One proton and two neutrons in the 0g9/2 shell with pairing and a hexadecapole force: bounds on the lowest I = 5/2, T = 1/2 level

One proton and two neutrons occupy one j = 9/2 orbit, a finite basis of 20 states, as in the simplest model of ⁸³Nb on a ⁸⁰Zr core. In MeV,
H = −5 n₀ − 0.6 n₁ − 0.02 n₂ + 0.4 n₃ + 0.41 n₄ + 0.02 n₅ − 0.38 n₆ − 0.26 n₇ + 0.43 n₈ − 0.13 n₉,
where n_J counts the pairs of angular momentum J = 0, …, 9 (isospin 1 for even J, 0 for odd). The pair energies are those of a hexadecapole–hexadecapole attraction, rounded, with a further 4 MeV of attraction for J = 0. Bound E, the lowest of the two levels with total spin I = 5/2 and isospin T = 1/2.

Bounds are rounded outwards (lower ones down, upper ones up), and the certificate's collected terms down. Gaps and percentages come from the printed numbers.

⟨H⟩ depends only on the mean n_J ≥ 0, so minimizing it under any conditions that every state obeys bounds E from below. There are 3·2/2 = 3 pairs, so E ≥ 3·(−5) = −15. Written as a sum over pairs, T² fixes Y = n₀ + n₂ + n₄ + n₆ + n₈ at T(T + 1)/2 + 3·3·1/8 = 3/2. Likewise I² fixes X = 2 n₁ + 6 n₂ + 12 n₃ + 20 n₄ + 30 n₅ + 42 n₆ + 56 n₇ + 72 n₈ + 90 n₉ at I(I + 1) + 3·1·j(j + 1) = 35/4 + 297/4 = 83. These sum rules give −7.98, at n₀ = 3/2, n₁ = 13/22 and n₉ = 10/11.

The square of the rank-k multipole operator (k = 2, …, 9) can't be negative. Recoupled into pairs, it is G_k = 3 + 2 Σ R_k(J) n_J ≥ 0, with R_k(J) = −10(−1)^J{9/2 9/2 J; 9/2 9/2 k} (a 6j symbol). The isovector one (k ≥ 1) is G′_k = 9 + 2 (Σ_(J even) − 3 Σ_(J odd)) R_k(J) n_J ≥ 0. The SO(5) quasi-spin Casimir gives n₀ = [(3 − v)(23 − v)/4 + t(t + 1) − 3/4]/10 at seniority v and reduced isospin t. State counting allows (v, t) = (3, 1/2), so n₀ = 0.

Of these 18 inequalities the minimum violates three. Each step imposes the violated one that raises the bound most.
1. Imposing n₀ ≤ 0 gives E ≥ −1.38, at n₁ = 115/88, n₆ = 3/2 and n₉ = 17/88. In its place, G₃ (which was −0.36) would give −7.88 and G₅ (which was −0.39) would give −7.96.
Now all 18 hold. For a certificate, subtract the conditions with rounded multipliers, collect terms, and give all 3 pairs the lowest coefficient:
H ≥ H − 4.4 (−n₀) − 0.0064 (Y − 3/2) − 0.0053 (X − 83)
≥ 0.449 − 0.607 n₀ − 0.611 n₁ − 0.059 n₂ + 0.336 n₃ + 0.297 n₄ − 0.139 n₅ − 0.609 n₆ − 0.557 n₇ + 0.042 n₈ − 0.607 n₉
≥ 0.449 − 3·0.611 ≥ −1.39. The unrounded certificate, which isn't printed, proves the stronger −1.38.
Leaving out one group at a time, the linear program falls to −7.83 without seniority, and can spare the G′_k, the even-rank G_k or the odd-rank G_k.

Trial states in this sector bound E from above. One of greatest G₂, with n_J ≈ 0, 0, 0.90, 0.35, 0.54, 0.16, 0.06, 0.99, 0, 0, gives E ≤ 0.07. The best I = 5/2, T = 1/2 vector in 32 determinants (30 ms), with n_J ≈ 0, 0, 0.98, 0.01, 8×10⁻⁵, 1.09, 0.52, 0.40, 0, 0, gives E ≤ −0.29. The best vector's excess of 1.10 MeV over −1.39 comes from the certificate's terms (multiplier times value in the unrounded state), led by 0.552·0.976 for n₂ (49%) and 0.472·1.09 for n₅ (47%).

For O of the form a†a†a† (T1) or a†a†a (T2), the three-body terms of O†O + OO† ≥ 0 cancel, which leaves 49 matrix conditions on the n_J, of size ≤ 10. Step 1 violates eight, above all T2 at rank 5/2 and isospin 1/2. That one implies 36 n₀ − 46 n₁ + 92 n₂ + 27 n₃ + 53 n₄ + 118 n₅ + 20 n₆ + 129 n₇ + 32 n₈ ≥ 0, where step 1 has −30, and this cut alone gives −1.37. With all 49, a minimum (uncertified) has n_J ≈ 0, 1.22, 0.00, 0.00, 0.00, 0.00, 1.50, 0.22, 0.00, 0.06.
conditions | E ≥ | gap | time
sum rules | −7.98 | 142% | <1 ms
linear program | −1.38 | 20% | 2 ms
+ T1 | −1.38 | 20% | 20 ms
+ T2 | −1.37 | 20% | 60 ms
Gaps to the upper bound are shares of the 5.43 MeV spread of the pair energies. So −1.37 ≤ E ≤ −0.29 MeV, with the lower bound from the T2 row, whose own certificate isn't printed.

Nearby spins have these numbers of levels, two lower bounds and upper bound.
I | levels | linear program | + T1, T2 | E ≤
1/2 | 1 | −1.43 | −1.38 | 0.65
3/2 | 1 | −1.41 | −1.39 | 0.23
5/2 | 2 | −1.38 | −1.37 | −0.29
7/2 | 3 | −1.35 | −1.34 | −0.90
9/2 | 3 | −6.13 | −6.12 | −5.62
11/2 | 3 | −1.24 | −1.23 | −0.88
13/2 | 3 | −1.17 | −1.17 | −0.59
15/2 | 2 | −1.09 | −1.09 | 0.34
The lowest T = 1/2 level lies at or below −5.62. Run on all 13 possible spins, listed or not, the linear program proves that it has I = 9/2, the least bound among the rest being −1.43 at I = 1/2.